Onsager's lower bound for Cs⁴⁶⁺

Cs⁴⁶⁺ (fluorine-like caesium) has 9 electrons and a fixed nucleus, with H = Σᵢ(−½∇ᵢ² − 55/rᵢ) + W (continuum, nonrelativistic, atomic units), where W sums 1/rᵢⱼ over 36 pairs. Bound its lowest energy E by replacing W with a one-electron potential.

Bounds are rounded outwards (lower ones down, upper ones up). Gaps and percentages come from the printed numbers.

The Hartree–Fock determinant 1s² 2s² 2p⁵ ²P° gives E ≤ −5290.7. Its repulsion, 369.9, is a spherical Hartree energy of 452.5 less X = 82.6 for exchange and self-interaction. Dropping W leaves hydrogenic shells with 2 and 7 electrons, so E ≥ −55²(2/2 + 7/8) ≥ −5671.9.

Smear each electron into a unit cloud ∝ exp(−|x − xᵢ|²/s²). By Newton's theorem two clouds repel by at most 1/rᵢⱼ, and the 9 clouds minus any screening charge σ have positive Coulomb energy, a square that we drop. If σ is a sum of Gaussians with charges q and radii a,

W ≥ Σᵢu(rᵢ) − D,  u(r) = Σq erf(r/√(a² + s²))/r − 1/(√(2π)s),  D = ΣΣqq′/√(π(a² + a′²)).

The electrons are now independent, so E is at least the sum of the 9 lowest levels of −½∇² − 55/r + u, less D. One Gaussian, with q = 8.71, a = 0.08 and s = 0.039, makes u = 8.71 erf(r/√0.007921)/r − 1/(0.039√(2π)) and D = 8.71²/(0.08√(2π)) ≤ 378.32. Sturm counts bound the levels from below, per electron: 1s² −1416.55, 2s² −314.91, 2p⁵ −307.33, so E ≥ −4999.57 − 378.32 ≥ −5377.9.

Mean radii run from 0.028 to 0.12, so let each electron take, at each r, the allowed s that makes u largest. Each row refits the parameters (the first four rows start from the later ones), and its gap is measured from −5290.7.

Gaussians in σ | total charge | allowed widths | E ≥ | gap | gap/X | seconds
1 | 8.71 | 0.039 | −5377.9 | 87.2 | 1.06 | 0.5
3 | 9.01 | 0.038 | −5376.3 | 85.6 | 1.04 | 0.3
3 | 9 | 0.026, 0.052 | −5364.9 | 74.2 | 0.898 | 0.6
3 | 9 | 0.024, 0.04, 0.064 | −5361.7 | 71.0 | 0.860 | 0.4
1 | 8.31 | all | −5365.8 | 75.1 | 0.909 | 0.2
2 | 8.88 | all | −5358.6 | 67.9 | 0.822 | 0.5
3 | 8.97 | all | −5358.5 | 67.8 | 0.821 | 1

Of the first row's gap, more Gaussians alone remove 1.8%, free widths alone 14%, and both 22%.

With the single width 0.038, (q, a) = (1.17, 0.04), (3.43, 0.073), (4.41, 0.11) gives D ≤ 381.91 and, per electron, the lower bounds 1s² −1414.50, 2s² −314.76, 2p⁵ −307.17, so E ≥ −4994.37 − 381.91 ≥ −5376.3.

The last row's (q, a) = (1.45, 0.026), (3.12, 0.065), (4.4, 0.12) gives D ≤ 401.43 (the unrounded sum of self-energies near 32.3, 59.7, 64.4 and cross terms near 72.9, 58.6, 114). At a few radii, with one term for each Gaussian and the smeared electron's self-energy last, adding the terms as rounded:

r | best s | u(r) | screened charge 55 − ru
0.02 | 0.021 | 44 + 50 + 40 − 19 = 115 | 52.7
0.05 | 0.031 | 26.7 + 42.0 + 38.0 − 12.9 = 93.8 | 50.3
0.1 | 0.051 | 14.3 + 28.5 + 31.8 − 7.8 = 66.8 | 48.3
0.2 | 0.099 | 7.2 + 15.3 + 20.5 − 4.0 = 39.0 | 47.2

Its lowest levels, beside those of the bare nucleus:

subshell | electrons | −55²/2n² | level ≥ | running sum
1s | 2 | −1513 | −1402.90 | −2805.80
2s | 2 | −378 | −312.62 | −3431.04
2p | 5 | −378 | −305.20 | −4957.04

So E ≥ −4957.04 − 401.43 ≥ −5358.5, and the gap of 67.8 is 1.3% of the upper bound's size and 18% of the repulsion. Deleting each Gaussian in turn, without refitting, costs 27, 58 and 64.

Evaluating each step in the determinant splits the gap (uncertified):

source | first row | last row
smearing | 47.25 | 32.86
square: clouds about their spherical mean | 37.79 | 34.50
square: that mean minus σ | 1.60 | 0.02
the rest: orbital relaxation, mesh and rounding | 0.56 | 0.42

The hole energy, u minus the potential of σ, stands in for exchange. Per electron:

orbital | ⟨r⟩ | s there | exchange | hole energy | ratio
1s | 0.028 | 0.023 | −18.6 | −27.7 | 1.5
2s | 0.12 | 0.059 | −6.40 | −11.5 | 1.8
2p | 0.098 | 0.050 | −6.54 | −13.2 | 2.0

Summed over the determinant's electrons, hole energies overshoot exchange by 18 and 44 in shells n = 1 and 2. The gap is 23% of the 2p orbital's binding energy, 301.